Barta's bound for the Heisenberg model on a 16-site fragment of the square lattice

For 16 spins 1/2, H = Σ Sᵢ·Sⱼ over 22 bonds: the path 8–9–…–12, 1–2, 1–4, 2–3, 2–5, 3–6, 4–5, 4–8, 5–6, 5–9, 6–7, 6–10, 7–11, 9–13, 10–14, 11–15, 13–14, 14–15, 14–16. Bound the lowest energy E with total Sᶻ = 2, and the step from E to the lowest energy with Sᶻ = 3.

Bounds are rounded outwards (lower ones down, upper ones up) unless marked “about”. Errors and the step's range come from the printed bounds.

Rotating the sublattice {2,4,6,9,11,14} by π about z (Marshall) makes every exchange element −1/2, so E ≥ min Hψ/ψ for any ψ > 0 on the 8008 configurations with 6 spins down. By Lieb–Mattis the ground state has spin (10 − 6)/2 = 2, so E is its energy. If a counts antiparallel bonds, ψ = 1 has Hψ/ψ = 5.5 − a. As a is at most 22 and averages 22×2×6×10/(16×15) = 11, −16.5 ≤ E ≤ −5.500.

Take ψ = tᵃ with t = 1.28. Exchanging an antiparallel bond's spins adds −½t^(the change in a) to the diagonal energy. The worst configuration at each a:
a | configurations | down spins of the worst | Hψ/ψ
22 | 1 | {2,4,6,9,11,14} | −5.5 − ½(6t⁻³ + 8t⁻⁴ + 2t⁻⁵ + 6t⁻⁶) ≥ −9.394
19 | 6 | {3,4,6,9,11,14} | −4 − ½(t³ + t⁻¹ + 2t⁻² + 4t⁻³ + 8t⁻⁴ + 3t⁻⁶) ≥ −8.835
18 | 18 | {1,5,6,9,11,14} | −3.5 − ½(2t + 2 + 2t⁻¹ + 2t⁻² + 2t⁻³ + 6t⁻⁴ + 2t⁻⁶) ≥ −8.994
17 | 28 | {2,5,6,8,11,14} | −3 − ½(t² + 2t + 1 + 2t⁻¹ + 4t⁻² + 2t⁻³ + 5t⁻⁴) ≥ −9.010
16 | 111 | {2,4,6,10,11,14} | −2.5 − ½(t⁶ + 1 + 3t⁻¹ + 6t⁻² + 5t⁻³) ≥ −9.395
15 | 248 | {2,4,6,10,12,14} | −2 − ½(t⁴ + t² + t + 3 + 2t⁻¹ + 2t⁻² + 5t⁻³) ≥ −8.886
14 | 495 | {2,4,5,10,11,14} | −1.5 − ½(4t² + 2t + 2 + 4t⁻¹ + 2t⁻²) ≥ −9.230
13 | 944 | {1,4,6,10,11,14} | −1 − ½(t⁶ + t³ + 2t + 3 + 2t⁻¹ + 4t⁻²) ≥ −9.030
12 | 1299 | {4,5,6,10,12,14} | −0.5 − ½(t³ + 5t² + 3t + 2 + t⁻¹) ≥ −8.956
11 | 1584 | {2,5,6,9,10,11} | −½(t⁶ + t⁵ + 2t² + t + 3 + 2t⁻¹ + t⁻²) ≥ −8.782
10 | 1385 | {2,5,9,10,11,12} | 0.5 − ½(t⁴ + t³ + 6t² + 2t) ≥ −8.086
9 | 972 | {5,6,9,10,11,12} | 1 − ½(t⁶ + 2t³ + 4t² + 2) ≥ −7.573
8 | 564 | {5,6,7,9,10,11} | 1.5 − ½(t⁶ + t⁴ + 2t³ + 3t² + t) ≥ −7.236
7 | 246 | {1,4,7,8,11,15} | 2 − ½(t⁵ + 4t⁴ + t³ + t) ≥ −6.776
6 | 81 | {4,5,8,9,12,13} | 2.5 − ½(t⁶ + 2t⁴ + 3t³) ≥ −5.530
5 | 20 | {3,6,7,10,11,12} | 3 − ½(t⁶ + 3t⁴ + t³) ≥ −4.275
4 | 6 | {1…6} | 3.5 − ½(t⁶ + t⁴ + t³ + t²) ≥ −1.909
So E ≥ −9.395. Raising t worsens the row a = 16, and lowering it a = 22. Numerically, those values of a hold 11% and 26% of the true state's weight.

For comparison, H is the sum of the stars of 3 and 4 bonds around {2,4,6,9,11,14}, with the minima −(3 + 2)/4 and −(4 + 2)/4, so E ≥ −2×1.25 − 4×1.5 = −8.5.

The eigenvector certifies −8.05283 ≤ E ≤ −8.05282. Barta's and Rayleigh's bounds, each optimized, with parameters counted after symmetry and errors relative to that upper end:
  tᵃ (1 parameter): −9.394 (17%) and −7.386 (8.3%)
  a factor per bond and site (20 parameters, 0.1 s): −8.525 (5.9%) and −7.750 (3.8%)
  + pairs at distance 2 (40 parameters, 0.7 s): −8.406 (4.4%) and −7.910 (1.8%)
  + all pairs (65 parameters, 2 s): −8.325 (3.4%) and −7.967 (1.1%)
Rayleigh's best t is about 1.516, and at its unrounded value Barta's bound is about −15.5.

With 5 spins down, such functions give [−7.203, −6.835]. So by them alone the step lies between −7.203 + 7.967 = 0.764 and −6.835 + 8.325 = 1.49. That sector's eigenvector certifies [−6.87483, −6.87482], and the two eigenvectors narrow the difference to [1.17799, 1.17801].